Bounds on the magnetization curve of the spin-1 Heisenberg antiferromagnet on the stacked Union Jack lattice, J = (1, 1, 1, 1)

Spins 1 sit on the infinite stacked Union Jack lattice (identical layers directly above each other). Its 3D cell has two sites (A, B), and A(1,0,0) is A shifted by (1,0,0) cells. Each cell's eight bonds form four symmetry classes:
class 1, J₁ = 1: A–A(1,0,0), A–A(0,1,0) (in a layer, making sheets)
class 2, J₂ = 1: A–B, A–B(1,0,0), A–B(0,−1,0), A–B(1,−1,0) (in a layer, making sheets)
class 3, J₃ = 1: A–A(0,0,1) (between layers, making chains)
class 4, J₄ = 1: B–B(0,0,1) (between layers, making chains)
H = Σ J Sᵢ·Sⱼ − h Σ Sᶻᵢ counts each bond once, with ħ = 1. Bound the ground-state energy per site e at every h ≥ 0, and the field h* at which all spins become polarized.

Decimal bounds and ranges are rounded outwards (lower ends down, upper ends up). Gaps come from the rounded bounds.

Let c₁, c₂, c₃, c₄ be the mean of ⟨S·S⟩ over each class, and m that of ⟨Sᶻ⟩, which by site letter is m = (1/2)m(A) + (1/2)m(B). Then e = c₁ + 2c₂ + (1/2)c₃ + (1/2)c₄ − hm. A piece with total spin T has Tᶻ ≤ T, so any rising line under its levels, plotted against T, is an operator inequality in Tᶻ. Averaged over the piece's symmetry copies, it holds for these means in any state. S₁, S₂, … are a piece's spins as listed, and a sum of spins shares its letter with its quantum number.

The bond A–A(1,0,0) has levels −2, −1, 1 at T = 0, 1, 2, so c₁ ≥ max[−2, 2m(A) − 2, 4m(A) − 3].
The bond A–B likewise gives c₂ ≥ max[−2, m(A) + m(B) − 2, 2m(A) + 2m(B) − 3].
The bond A–A(0,0,1) likewise gives c₃ ≥ max[−2, 2m(A) − 2, 4m(A) − 3].
The bond B–B(0,0,1) likewise gives c₄ ≥ max[−2, 2m(B) − 2, 4m(B) − 3].
(a) On the triangle {A, B, A(0,1,0)}, T = S₁+S₂+S₃ gives S₁·S₂ + S₁·S₃ + S₂·S₃ = (1/2)T(T+1) − 3. Its lowest level for each T is −3, −2, 0, 3 at T = 0, 1, 2, 3, and Tᶻ averages to 2m(A) + m(B). So
  c₁ + 2c₂ ≥ max[−3, 2m(A) + m(B) − 3, 4m(A) + 2m(B) − 4, 6m(A) + 3m(B) − 6].
(b) On the square pyramid {B, A, A(−1,1,0), A(−1,0,0), A(0,1,0)}, K = S₂+S₃, L = S₄+S₅, M = K+L and T = S₁+M give 2S₁·M + K·L = T(T+1) − (1/2)M(M+1) − (1/2)L(L+1) − (1/2)K(K+1) − 2. Its lowest level for each T is −9, −9, −8, −6, 2, 12 at T = 0, 1, 2, 3, 4, 5, and Tᶻ averages to 4m(A) + m(B). So
  4c₁ + 8c₂ ≥ max[−9, 4m(A) + m(B) − 10, 8m(A) + 2m(B) − 12, 32m(A) + 8m(B) − 30, 40m(A) + 10m(B) − 38].

Minimizing e under these, with c₁ ≤ 1, c₂ ≤ 1, c₃ ≤ 1, c₄ ≤ 1, |m(A)| ≤ 1 and |m(B)| ≤ 1, gives a broken line:
h | optimal c₁, c₂, c₃, c₄ | optimal m(A), m(B) | e ≥
0 to 2 | 1, −13/8, −2, −2 | 0, 0 | −17/4
2 to 6 | 1/2, −11/8, −7/4, −1 | 1/8, 1/2 | −29/8 − (5/16)h
6 to 10 | 0, −1, −2, 1 | 0, 1 | −5/2 − (1/2)h
10 to 16 | 0, 0, −1, 1 | 1/2, 1 | −(3/4)h
above 16 | 1, 1, 1, 1 | 1, 1 | 4 − h
As e is concave in h, and its slope is at least −1, only the corners need proof, each by a positive combination of the inequalities:
  h = 0: e = (1/2)c₃ + (1/2)c₄ + (c₁ + 2c₂) ≥ −1 − 1 − 9/4 = −17/4
  h = 2: e = (1/2)(c₃ − 2m(A)) + (1/2)(c₄ − 2m(B)) + (c₁ + 2c₂) ≥ −1 − 1 − 9/4 = −17/4
  h = 6: e = (1/2)(c₃ − 2m(A)) + (1/2)(c₄ − 4m(B)) + (c₁ + 2c₂ − 2m(A) − m(B)) ≥ −1 − 3/2 − 3 = −11/2
  h = 10: e = (−m(B)) + (1/2)(c₃ − 2m(A)) + (1/2)(c₄ − 4m(B)) + (c₁ + 2c₂ − 4m(A) − 2m(B)) ≥ −1 − 1 − 3/2 − 4 = −15/2
  h = 16: e = 3(−m(B)) + (1/2)(c₃ − 4m(A)) + (1/2)(c₄ − 4m(B)) + (c₁ + 2c₂ − 6m(A) − 3m(B)) ≥ −3 − 3/2 − 3/2 − 6 = −12

Trial states give upper bounds. In the cone state the spins have azimuth 0° at A, 180° at B, advancing by 0°, 0° and 180° per cell along the axes, and one polar angle θ. So e ≤ −2 sin²θ + 4 cos²θ − h cos θ, which is least at cos θ = (1/12)h, up to 1.
State 1 has all spins up: c₁ = 1, c₂ = 1, c₃ = 1, c₄ = 1 and m = 1, so e ≤ 4 − h.

The pieces are added one at a time below. Gaps are relative to 2.000, the size of the trial energy at h = 0. The last column is what the inequalities allow once e is at most the trial energy, before that is rounded.
h | e ≥ from bonds | with (a) | with (b) | e ≤ | gap | m over its saturated value
0 | −8.000 | −5.000 | −4.250 | −2.000 (cone) | 113% | ≤ 0.55
2.5 | −8.000 | −5.000 | −4.407 | −2.260 (cone) | 107% | ≤ 0.70
5 | −8.000 | −5.250 | −5.188 | −3.041 (cone) | 107% | ≤ 0.82
7.5 | −8.375 | −6.250 | −6.250 | −4.343 (cone) | 95% | 0.01 to 0.91
10 | −9.500 | −7.500 | −7.500 | −6.166 (cone) | 67% | 0.23 to 0.98
12.5 | −10.750 | −9.375 | −9.375 | −8.500 (state 1) | 44% | 0.46 to 1.00
15 | −12.250 | −11.250 | −11.250 | −11.000 (state 1) | 13% | 0.70 to 1.00

Above h = 16 the lower bound equals the polarized state's energy, so h* ≤ 16. The cone is lower than that state up to h = 12. Small tilts εu, with u = 1, 0 on A, B and reversed with each step along the first, second or third axis, do better. As Σ(uᵢ − uⱼ)² is 8, 4, 4 and 0 by class, they change a cell's energy by ε²/2 times hΣSᵢuᵢ² − ΣJSᵢSⱼ(uᵢ − uⱼ)² = h − 16, which is negative for h < 16. So h* = 16 exactly.